Certified correlations of a spin-½ Heisenberg branched chain with six sites and three pendant spins per cell

Each cell n ∈ ℤ has spins aₙ, bₙ, cₙ, dₙ, fₙ and gₙ of length ½ (ħ = 1), and

H = Σₙ [aₙ·bₙ + aₙ·cₙ + cₙ·fₙ + dₙ·fₙ + fₙ·gₙ + fₙ·aₙ₊₁].

Bound the mean of O = dₙ·fₙ, averaged over n, in every ground state, and then other correlations.

Bounds, including those on probabilities, are rounded outwards (lower ones down, upper ones up). Widths and probabilities come from the printed bounds.

The spectrum of O runs from −0.75 to 0.25. A matrix-product state of bond dimension χ = 48 has energy at most U = −2.3308 per cell. A ground state of H is a trial state for H + tΣₙO, so if that operator's energy is at least L(t), then t⟨O⟩ ≥ L(t) − U.

For t = 1, that operator is the sum of the translates of

K = a₂·b₂ + a₂·c₂ + c₁·f₁ + 2 d₁·f₁ + f₁·g₁ + f₁·a₂.

The sectors of K begin at −2.91103 for total spin ½, −2.810 for 3/2, −1.526 for 5/2 and 1.75 for 7/2. So ⟨O⟩ ≥ (−2.912 + 2.3308)/1 ≥ −0.582.

For t = −0.5, take

K = a₂·b₂ + a₂·c₂ + c₂·f₂ + 0.5 d₂·f₂ + f₂·g₂ + 0.5 f₁·a₂ + 0.5 f₂·a₃.

The cluster also holds g₁, which this operator leaves free but the sectors count. The lowest sectors of K begin at −2.089 for total spin ½, −2.193 for 3/2 and −2.193 for 5/2. So ⟨O⟩ ≤ (−2.193 + 2.3308)/(−0.5) ≤ −0.275.

Averaged over translations, any state's density matrix on the consecutive sites d₁, f₁, g₁, a₂, b₂, c₂, d₂, f₂, g₂, a₃, b₃ (written d₁…b₃) has equal marginals on its first and last five spins. Minimizing the energy over all such matrices, at round values of t picked with hindsight from the optimization below, gives:

t | L(t) | ⟨O⟩
−1 | −2.085 | ≤ −0.245
−0.5 | −2.172 | ≤ −0.317
−0.2 | −2.2698 | ≤ −0.305
0.2 | −2.4397 | ≥ −0.545
0.5 | −2.590 | ≥ −0.519
1 | −2.873 | ≥ −0.543

With t optimized for each side, and shown rounded, the interval closes as follows. Each row rests on separate certificates, which are not printed. Widths are fractions of the operator's spectral range.

best cluster tried of each length, by L(0) | L(0) | best t (lower, upper) | ⟨O⟩ | width | time
c₁…c₂ | −2.408 | 0.99, −0.68 | −0.581 to −0.193 | 39% | 0.2 s
b₁…c₂ | −2.377 | 0.73, −0.555 | −0.557 to −0.260 | 30% | 0.08 s
f₁…a₃ | −2.359 | 0.53, −0.422 | −0.535 to −0.299 | 24% | 0.1 s
d₁…a₃ | −2.353 | 0.47, −0.385 | −0.523 to −0.316 | 21% | 0.4 s
d₁…b₃ | −2.350 | 0.439, −0.363 | −0.518 to −0.325 | 19% | 2 s

Without any U, d₁…b₃ allows −0.75 to 0.25; with U = −1.49999 (χ = 1), −0.75 to 0.25; with U = −2.286 (χ = 2), −0.586 to −0.235; with U = −2.316 (χ = 4), −0.546 to −0.289; with U = −2.3266 (χ = 8), −0.527 to −0.314.

The same method bounds other means. The last two columns, from the density matrix that gives L(0) and from the trial state, are uncertified.

operator | spectral range | proved on d₁…b₃ | width | at L(0) | trial state
aₙ·bₙ | 1 | −0.613 to −0.425 | 19% | −0.527 | −0.530
aₙ·cₙ | 1 | −0.499 to −0.297 | 20% | −0.402 | −0.397
cₙ·fₙ | 1 | −0.418 to −0.228 | 19% | −0.326 | −0.317
dₙ·fₙ | 1 | −0.518 to −0.325 | 19% | −0.426 | −0.428
fₙ·aₙ₊₁ | 1 | −0.325 to −0.164 | 16% | −0.244 | −0.231
bₙ·cₙ | 1 | 0.197 to 0.249 | 5.2% | 0.233 | 0.231
cₙ·dₙ | 1 | 0.162 to 0.245 | 8.3% | 0.222 | 0.215
gₙ·aₙ₊₁ | 1 | 0.141 to 0.240 | 9.9% | 0.205 | 0.192
bₙ·dₙ | 1 | 0.092 to 0.219 | 13% | 0.176 | 0.158

These averages over n have consequences. The spins aₙ and bₙ are entangled for at least some n, as −0.425 < −0.25, the limit for separable states, and form a singlet with mean probability 67.5 to 86.3%. The spins aₙ and cₙ are entangled for at least some n, as −0.297 < −0.25, and form a singlet with mean probability 54.7 to 74.9%. The spins dₙ and fₙ are entangled for at least some n, as −0.325 < −0.25, and form a singlet with mean probability 57.5 to 76.8%.